Anticommutation bounds for Ising bonds with mixed axes on a 16-site fragment of the kagome lattice

With Pauli matrices X, Y, Z on 16 sites, H is the sum of
XᵢXⱼ on i–j = 1–5, 3–8, 4–5, 5–10, 6–10, 7–11, 8–9, 8–11, 10–13, 11–14
3ZᵢZⱼ on i–j = 1–4, 2–6, 2–7, 3–9, 5–6, 6–7, 7–8, 10–12, 11–15, 12–13, 13–14, 13–16, 14–15, 14–16
Bound its lowest eigenvalue E₀.

Bounds, including those on the stars' eigenvalues, are rounded outwards (lower ones down, upper ones up). Percentages come from the printed bounds.

The 24 terms alone give E₀ ≥ −10×1 − 14×3 = −52. If strings P anticommute in pairs, (Σ cP)² = Σ c². Split H into such groups, and add up their minima:
  X₁X₅ + 3Z₅Z₆ ≥ −√10
  X₃X₈ + 3Z₇Z₈ ≥ −√10
  X₄X₅ + 3Z₁Z₄ ≥ −√10
  X₅X₁₀ + 3Z₁₀Z₁₂ ≥ −√10
  X₆X₁₀ + 3Z₂Z₆ ≥ −√10
  X₇X₁₁ + 3Z₂Z₇ ≥ −√10
  X₈X₉ + 3Z₃Z₉ ≥ −√10
  X₈X₁₁ + 3Z₁₁Z₁₅ ≥ −√10
  X₁₀X₁₃ + 3Z₁₂Z₁₃ ≥ −√10
  X₁₁X₁₄ + 3Z₁₄Z₁₅ ≥ −√10
  the 4 terms left, one by one, ≥ −12
So E₀ ≥ −10×√10 − 4×3 ≥ −43.623.

Halving some terms between two groups does better:
  X₁X₅ + 3Z₁Z₄ ≥ −√10
  X₃X₈ + 3Z₇Z₈ ≥ −√10
  X₄X₅ + 3Z₅Z₆ ≥ −√10
  X₅X₁₀ + 3Z₁₀Z₁₂ ≥ −√10
  0.5X₆X₁₀ + 3Z₂Z₆ ≥ −√9.25
  0.5X₆X₁₀ + 3Z₆Z₇ ≥ −√9.25
  X₇X₁₁ + 3Z₂Z₇ ≥ −√10
  X₈X₉ + 3Z₃Z₉ ≥ −√10
  X₈X₁₁ + 3Z₁₁Z₁₅ ≥ −√10
  0.5X₁₀X₁₃ + 3Z₁₂Z₁₃ ≥ −√9.25
  0.5X₁₀X₁₃ + 3Z₁₃Z₁₆ ≥ −√9.25
  0.5X₁₁X₁₄ + 3Z₁₃Z₁₄ ≥ −√9.25
  0.5X₁₁X₁₄ + 3Z₁₄Z₁₅ ≥ −√9.25
  3Z₁₄Z₁₆ ≥ −3
So E₀ ≥ −7×√10 − 6×√9.25 − 3 ≥ −43.385.

Or split H into stars, each with half of each of one site's bonds. Their lowest eigenvalues are at least −1.582 for {1,3,4,9}, −3 for {2,12,15,16}, −2.122 for {5,8,10,11} and −4.528 for {6,7,13,14}, so E₀ ≥ −44.928.

From above, take a stabilizer state with Z₁Z₄ = Z₂Z₆ = Z₃Z₉ = Z₅Z₆ = Z₆Z₇ = Z₇Z₈ = Z₁₀Z₁₂ = Z₁₁Z₁₅ = Z₁₂Z₁₃ = Z₁₃Z₁₄ = Z₁₃Z₁₆ = Z₁₄Z₁₅ = −1. Then Z₂Z₇ = Z₂Z₆·Z₆Z₇ = +1 (frustrated) and Z₁₄Z₁₆ = Z₁₃Z₁₄·Z₁₃Z₁₆ = +1 (frustrated). The other 10 terms average 0, as each anticommutes with one of these (X₁X₅ with Z₁Z₄, X₃X₈ with Z₃Z₉, X₄X₅ with Z₁Z₄, X₅X₁₀ with Z₅Z₆, X₆X₁₀ with Z₂Z₆, X₇X₁₁ with Z₆Z₇, X₈X₉ with Z₃Z₉, X₈X₁₁ with Z₇Z₈, …). So E₀ ≤ −12×3 + 2×3 = −30.

A Lanczos vector on 65,536 states certifies E₀ ≤ −31.38467. Relative to that upper bound, the groups are 38% off, the stars 43% and the stabilizer state 4.4%. A moment bound minimizes ⟨H⟩ requiring only ⟨O†O⟩ ≥ 0, for O in the span of 1 and:
  the 48 single Paulis (33 moments after symmetry): E₀ ≥ −43.001, 37% off
  the 24 terms, knowing only which anticommute (Lovász): E₀ ≥ −43.326, 38% off
  the terms, with their true products (118 moments): E₀ ≥ −32.023, 2.0% off
  + all strings on a site or bond (353 moments, 0.2 s): E₀ ≥ −31.506, 0.39% off
  + products of touching terms (634 moments, 0.6 s): E₀ ≥ −31.405, 0.065% off
  + products of any two terms (3130 moments, 23 s): E₀ ≥ −31.3847, <0.001% off

Uncertified means of each type of term:
term | Lovász | last relaxation | a ground state
XX | −0.259 | −0.277 | −0.277
ZZ | −0.970 | −0.681 | −0.681